Effective mass along ∇z from the ground state's density, in a hexagonal lattice with space group P6₃/mmc

In the infinite continuum, H = −∇² + (∇²√ρ)/√ρ has ground state √ρ, where

ρ = 1 − 0.25 C₁ − 0.25 C₂
C₁ = cos x + cos y + cos(x − y)
C₂ = [sin x − sin y − sin(x − y)] sin z

The coordinates are the phases of the reciprocal basis vectors, in which ∇² = ∂x² + ∂x∂y + ∂y² + 0.5∂z². For small k along ∇z the lowest band is φ|k|². Bound φ = m/m*, which is also a mean-field condensate's superfluid fraction at this density.

Bounds are rounded outwards (lower ones down, upper ones up). Percentages come from the printed numbers.

For periodic u, the state √ρ exp(iκ(z + u)) has energy κ²J, where J = ⟨ρ|∇(z + u)|²⟩ is a mean over the cell. The best u is exact to order κ², so φ = min J/0.5. Subdividing the cell proves 0.24 ≤ ρ ≤ 2.03, so φ ≥ 0.24. By Cauchy–Schwarz, any conserved current also gives a lower bound. A uniform one gives φ ≥ 1/⟨1/ρ⟩ ≥ 0.83, and straight streamlines (Leggett) the mean of each line's harmonic mean, φ ≥ 0.95. At fixed z, ρ averages to 1, so no u(z) improves on φ ≤ 1.

Any u has a residual r = ∇·ρ∇(z + u), and correcting it would lower J by exactly ⟨r (−∇·ρ∇)⁻¹ r⟩. Replacing ρ there by its extremes puts the minimum between J − R/0.24 and J − R/2.03, where R = ⟨r (−∇²)⁻¹ r⟩. These six waves are needed, with −∇²f = tf:

wave | t | mean square
f₁ = [sin x − sin y − sin(x − y)] cos z | 1.5 | 3/4
f₂ = sin 2z | 2 | 1/2
f₃ = [cos x + cos y + cos(x − y)] sin 2z | 3 | 3/4
f₄ = [sin 2x − sin 2y − sin(2x − 2y)] cos z | 4.5 | 3/4
f₅ = [cos(2x − y) + cos(x − 2y) + cos(x + y)] sin 2z | 5 | 3/4
f₆ = [cos 2x + cos 2y + cos(2x − 2y)] sin 2z | 6 | 3/4

∇z·∇C₁ = 0 and ∇z·∇C₂ = 0.5 f₁. So u = 0 has r = −0.125 f₁ and R = 0.125²×(3/4)/1.5 ≈ 0.007813, giving 0.934 ≤ φ ≤ 0.993, which gains nothing from below. Next vary u in f₁.

−∇·(C₁∇f₁) = −f₁ + (5/4) f₄
−∇·(C₂∇f₁) = (3/4) f₂ − (3/4) f₃ + (5/4) f₅ − (3/4) f₆

With coefficient c₁, J = 0.5 + 0.1875 c₁ + 1.3125 c₁². Near its minimum, u = −0.071 f₁ has J ≈ 0.49330 and
r = −0.00075 f₁ − 0.0133125 f₂ + 0.0133125 f₃ − 0.0221875 f₄ − 0.0221875 f₅ + 0.0133125 f₆.
Then R ≈ 0.000267 (its largest parts being 31% from f₄, 28% from f₅ and 17% from f₃), so 0.9843 ≤ φ ≤ 0.9864. The best u has the symmetry of ∇z·∇ρ, and all such waves up to a cutoff give:

symmetrized waves in u | J/0.5 ≤ | φ ≥ | φ ≤ | width/(1 − φ) | time
1 with t ≤ 1.5 | 0.9867 | 0.9843 | 0.9864 | 15% | 0.9 ms
3 with t ≤ 3 | 0.9865 | 0.9850 | 0.9863 | 9.4% | 0.8 ms
7 with t ≤ 6 | 0.986156 | 0.986076 | 0.986147 | 0.51% | 0.8 ms
16 with t ≤ 11.5 | 0.9861385 | 0.9861325 | 0.9861378 | 0.038% | 0.9 ms
37 with t ≤ 21 | 0.98613698 | 0.98613676 | 0.98613696 | 0.0014% | 2 ms

So 1.01405792 ≤ m*/m ≤ 1.01405814. Second order in ρ − 1 gives 1 − 0.007813/0.5, which is provably too low, by about 13% of 1 − φ. Along ∇x, φ lies in [0.9317, 0.9318], so that direction is heavier.

Changing the modulation gives:

ρ | second order | certified φ
1 − 0.125 C₁ − 0.125 C₂ | 0.9961 | [0.9963, 0.9964]
1 + 0.125 C₁ + 0.125 C₂ | 0.9961 | [0.9956, 0.9957]
1 − 0.25 C₂ | 0.9844 | [0.9837, 0.9838]
1 − 0.25 C₁ | 1 | 1